A particle in a wavy disc with the harmonics 2, 4 and 6

A hard wall follows (ρ cos t, ρ sin t), with ρ = 1 + 0.2 cos 2t + 0.05 cos 4t − 0.02 cos 6t. Bound the lowest eigenvalue λ of the continuum −∇² inside.

Bounds, including those on the sums u and v, are rounded outwards (lower ones down, upper ones up). Percentages come from the printed bounds.

The area is 1.02145π, so Faber–Krahn gives λ ≥ 5.661. In polar coordinates, these two sums solve −∇²ψ = k²ψ exactly, for k = 2.42 and 2.54:

u = J₀(2.42r) + 0.54 J₂(2.42r) cos 2θ + 0.74 J₄(2.42r) cos 4θ − 9.2 J₆(2.42r) cos 6θ
v = J₀(2.54r) + 0.54 J₂(2.54r) cos 2θ + 0.58 J₄(2.54r) cos 4θ − 5.9 J₆(2.54r) cos 6θ

Along the part of the wall that symmetry doesn't repeat, with each term rounded to four decimals and left out if that gives zero:

t | r | u on the wall | v on the wall
0° | 1.230 | −0.2520 + 0.2623 + 0.0954 − 0.1005 = 0.0052 | −0.2992 + 0.2623 + 0.0864 − 0.0833 = −0.0338
7.5° | 1.222 | −0.2455 + 0.2531 + 0.0811 − 0.0688 = 0.0199 | −0.2935 + 0.2536 + 0.0735 − 0.0570 = −0.0234
15° | 1.198 | −0.2242 + 0.2260 + 0.0440 = 0.0458 | −0.2744 + 0.2275 + 0.0400 = −0.0069
22.5° | 1.156 | −0.1836 + 0.1823 + 0.0508 = 0.0495 | −0.2373 + 0.1850 + 0.0423 = −0.0100
30° | 1.095 | −0.1199 + 0.1254 − 0.0331 + 0.0536 = 0.0260 | −0.1773 + 0.1286 − 0.0303 + 0.0447 = −0.0343
37.5° | 1.023 | −0.0357 + 0.0618 − 0.0457 + 0.0260 = 0.0064 | −0.0956 + 0.0641 − 0.0421 + 0.0218 = −0.0518
45° | 0.950 | 0.0561 − 0.0411 = 0.0150 | −0.0042 − 0.0380 = −0.0422
52.5° | 0.891 | 0.1351 − 0.0540 − 0.0284 − 0.0120 = 0.0407 | 0.0758 − 0.0569 − 0.0264 − 0.0101 = −0.0176
60° | 0.855 | 0.1842 − 0.0994 − 0.0142 − 0.0134 = 0.0572 | 0.1262 − 0.1051 − 0.0132 − 0.0113 = −0.0034
67.5° | 0.844 | 0.1988 − 0.1384 − 0.0088 = 0.0516 | 0.1412 − 0.1466 − 0.0075 = −0.0129
75° | 0.852 | 0.1886 − 0.1713 + 0.0140 = 0.0313 | 0.1307 − 0.1813 + 0.0130 = −0.0376
82.5° | 0.864 | 0.1714 − 0.1945 + 0.0256 + 0.0101 = 0.0126 | 0.1130 − 0.2056 + 0.0238 + 0.0085 = −0.0603
90° | 0.870 | 0.1635 − 0.2029 + 0.0302 + 0.0148 = 0.0056 | 0.1049 − 0.2144 + 0.0281 + 0.0125 = −0.0689

A fine grid with a bound on the second derivative proves u ≥ 0.0050 and v ≤ −0.0033 on the whole wall. As v(0) = 1, a nodal domain of v lies inside, so λ ≤ 2.54² = 6.4516. If u were negative somewhere inside, that nodal domain would have the level 2.42², and so by Faber–Krahn an area of at least 0.9874π. For r ≤ 0.2, |Jₘ(x)| ≤ (x/2)ᵐ/m! gives u ≥ J₀(0.484) − 0.016 > 0. The remaining area 0.98145π is too small. So u is positive, and by Barta λ ≥ 2.42² = 5.8564. Linear programs for the coefficients, which must leave a margin for the gaps in the grid, give:

highest order | lower | upper | gap/upper | time
0 | 3.82 | 8.12 | 53% | 0.1 s
2 | 5.66 | 6.56 | 14% | 0.2 s
4 | 5.70 | 6.56 | 13% | 0.4 s
8 | 6.06 | 6.27 | 3.3% | 0.4 s
14 | 6.126 | 6.191 | 1.0% | 0.6 s
22 | 6.150 | 6.168 | 0.29% | 0.9 s
34 | 6.151 | 6.166 | 0.24% | 1.3 s

The best lower bound, 6.151, beats Faber–Krahn by 8.7%.